Weighted clusters for the SU(4) Heisenberg model on the kisrhombille lattice, J = (1, 1, 1)

SU(4) spins, each with four colours, sit on the infinite kisrhombille lattice (the dual of the tiling 4.6.12). Its 2D cell has six sites (A, B1, B2, C1 to C3), and B1(−1,0) is B1 shifted by (−1,0) cells. Each cell's 18 bonds form three symmetry classes:
class 1, J₁ = 1: A–B1, A–B1(−1,0), A–B1(−1,1), A–B2, A–B2(0,1), A–B2(−1,1) (making a connected net)
class 2, J₂ = 1: B1–C1, B1–C2, B1–C3(1,0), B2–C1, B2–C2(0,−1), B2–C3 (making a connected net)
class 3, J₃ = 1: A–C1, A–C1(−1,1), A–C2, A–C2(−1,0), A–C3, A–C3(0,1) (making a connected net)
H = Σ J Pᵢⱼ counts each bond once. Pᵢⱼ swaps two sites' colours. Bound the ground-state energy per site, e.

Bounds are rounded outwards (lower ones down, upper ones up), and a tiny safety margin can shift even round values. Unless stated otherwise, gaps and percentages come from the printed numbers.

Let p₁, p₂, p₃ be the means of ⟨P⟩ over each class. Then e = p₁ + p₂ + p₃. The contents of Young diagrams with at most four rows show 6p₃ ≥ −3 on a six-arm star (A, C1, C2, C3, C2(−1,0), C3(0,1), C1(−1,1)) and 3p₁ + 3p₂ ≥ −3 on a six-arm star (B1, A, C1, C2, A(1,0), C3(1,0), A(1,−1)). Multiplying by 1/6 and 1/3 and summing gives e ≥ −1.5000.

Any state bounds e from above. These repeat a unit along the given cell vectors, perhaps with commuting or disjoint gates on top, so that interval arithmetic can evaluate them on the infinite lattice.
optimized unit | repeated by | e ≤
six unentangled spins | (1,0) (0,1) | 10⁻⁶
three 8-site clusters | (2,0) (0,2) | −0.6819
three 8-site clusters joined by nine 2-site gates | (2,0) (0,2) | −0.7184

For Anderson's cluster bound, spread one cell's total couplings, 6 for p₁, 6 for p₂ and 6 for p₃, over the matching terms in a cluster, to make an operator W. Averaged over its symmetry copies, ⟨W⟩ = 6e in the ground state, so e ≥ λ/6 for its lowest eigenvalue λ. The weights can be tuned, and other terms added with weights that cancel over equivalent places, since neither changes that average. These are five of 38 clusters tried with tuned weights, each the best trade-off of bound and simplicity in its size range, except IV, picked as a weaker contrast:
I, C1 with its four neighbours: C1, B1, B2, A, A(1,−1)
II, B1 with its six neighbours: B1, C1, C2, C3(1,0), A, A(1,0), A(1,−1)
III, A with seven of its twelve neighbours: A, B1, C1, C2, B2, B2(0,1), C3, C3(0,1)
IV, a class-1 square with four of its 21 neighbours: A, B1, A(1,0), B2(0,1), C1, C1(0,1), C3(1,0), C3(0,1)
V, A with nine of its twelve neighbours: A, B1, C1, C2, B2, B2(0,1), C3, C3(0,1), B1(−1,0), B1(−1,1)

The table has certified lower bounds on e, with the number of free weights in brackets. The gap is from a row's best bound to the best trial state's energy, relative to 1.4684, that state's depth below the infinite-temperature energy 0.75.
cluster | sites | bonds by class | equal weights | tuned weights | added pair terms | added three-site terms | gap | seconds
I | 5 | 4+2+2 | −2.0001 | none free | none free | none free | 87% | <0.1
II | 7 | 3+3+6 | −1.7676 | none free | none free | none free | 71% | <0.1
III | 8 | 3+6+4 | −1.6311 | −1.5986 (4) | −1.5979 (6) | −1.5710 (14) | 58% | 0.7
IV | 8 | 4+4+4 | −2.2072 | none free | none free | none free | 101% | 0.1
V | 10 | 5+8+4 | −1.4417 | −1.4022 (6) | −1.3916 (14) | not run | 46% | 6
On V, tuned weights close 5.5% of the gap from −1.4417 and added pair terms 1.5%. The 7 sites of II beat the 8 of IV by 0.4396.

Number the sites of V from 1 to 10. Each row's terms share its weight evenly.
for | terms | equal weight | mean in a ground state of that W | tuned weight
p₁ | 1–2 | 1.2 | −0.324 | 1.2
p₁ | 1–5, 1–6 | 2.4 | −0.293 | 2.3
p₁ | 1–9, 1–10 | 2.4 | −0.281 | 2.5
p₂ | 2–3, 2–4 | 1.5 | −0.803 | 2.6
p₂ | 3–5, 4–6 | 1.5 | −0.505 | 2
p₂ | 5–7, 6–8 | 1.5 | −0.811 | 1.1
p₂ | 7–9, 8–10 | 1.5 | −0.959 | 0.3
p₃ | 1–3, 1–4 | 3 | −0.400 | 2.9
p₃ | 1–7, 1–8 | 3 | −0.356 | 3.1
Equal weights let p₂ be −0.959 on 7–9 but −0.505 on the equivalent 3–5. Tuning gives these two terms the weights 0.15 and 1.0, and both means become −0.730 in a mixture of the tuned W's lowest states. For the Young diagrams [3,3,3,1], [4,3,2,1], [5,2,2,1], [4,4,1,1], [4,2,2,2], W's lowest levels are −8.4144, −8.3330, −8.0953, −7.8289, −7.8086, and no other sector goes below the least of them. With these rounded weights, interval Cholesky factorization proves W ≥ −8.4144, so e ≥ −1.4024. The table's −1.4022 comes from a separate certificate, with the weights tuned to seven decimals.

That optimum still tells apart operators that the lattice makes equivalent. Added terms equalize the sets (a) and (b) in turn, each the best of up to four tried, using four of the eight further free weights.
set | added terms | mean just before its turn | weight
(a) | P on 2–9, 2–10 | 0.127 | 0.01
(a) | P on 5–6 | 0.128 | 0.09
(a) | P on 9–10 | −0.728 | −0.1
(b) | P on 3–10, 4–9 | 0.128 | −0.07
(b) | P on 5–8, 6–7 | 0.218 | 0.17
(b) | P on 7–10, 8–9 | 0.128 | −0.1
The nine earlier weights are now 1.19, 2.18, 2.63, 2.12, 1.99, 1.31, 0.58, 2.92, 3.08. With this rounding, W ≥ −8.3534, so e ≥ −1.3923, a gain of 0.0101. With unrounded weights, the two steps bring 88% and 12% of the gain. The table's −1.3916 comes from a separate certificate, with all 14 free weights tuned to seven decimals.

The best lower bound is the table's entry for V with added pair terms, whose certificate isn't printed. So −1.3916 ≤ e ≤ −0.7184, which is 0.7184 to 1.3916 below the unentangled state's 0.
uncertified mean | optimum of cluster V | best trial state | difference × coefficient in e
p₁ | −0.2893 | −0.0845 | 0.2048
p₂ | −0.7194 | −0.4774 | 0.2420
p₃ | −0.3829 | −0.1566 | 0.2263
The last column adds up to 0.6731, which differs from cluster V's gap of 0.6732 owing to rounding.

Retuning cluster III, without added terms, at other values of J₃ gives these bounds, beside its uncertified means:
J₃ | e ≥ | p₁ | p₂ | p₃
0.25 | −1.4064 | −0.67 | −0.70 | −0.16
0.5 | −1.4555 | −0.63 | −0.71 | −0.23
0.75 | −1.5201 | −0.58 | −0.72 | −0.29
1.25 | −1.6894 | −0.48 | −0.73 | −0.38
1.5 | −1.7905 | −0.42 | −0.73 | −0.42
2 | −2.0194 | −0.32 | −0.72 | −0.49
Used as a trial state at another J₃, the original ground state has energy e + (p₃)(J₃ − 1), which can't be below that row's bound. Since e ≤ −0.7184, J₃ = 0.25 gives p₃ ≤ (−1.4064 + 0.7184)/(−0.75) ≤ 0.918.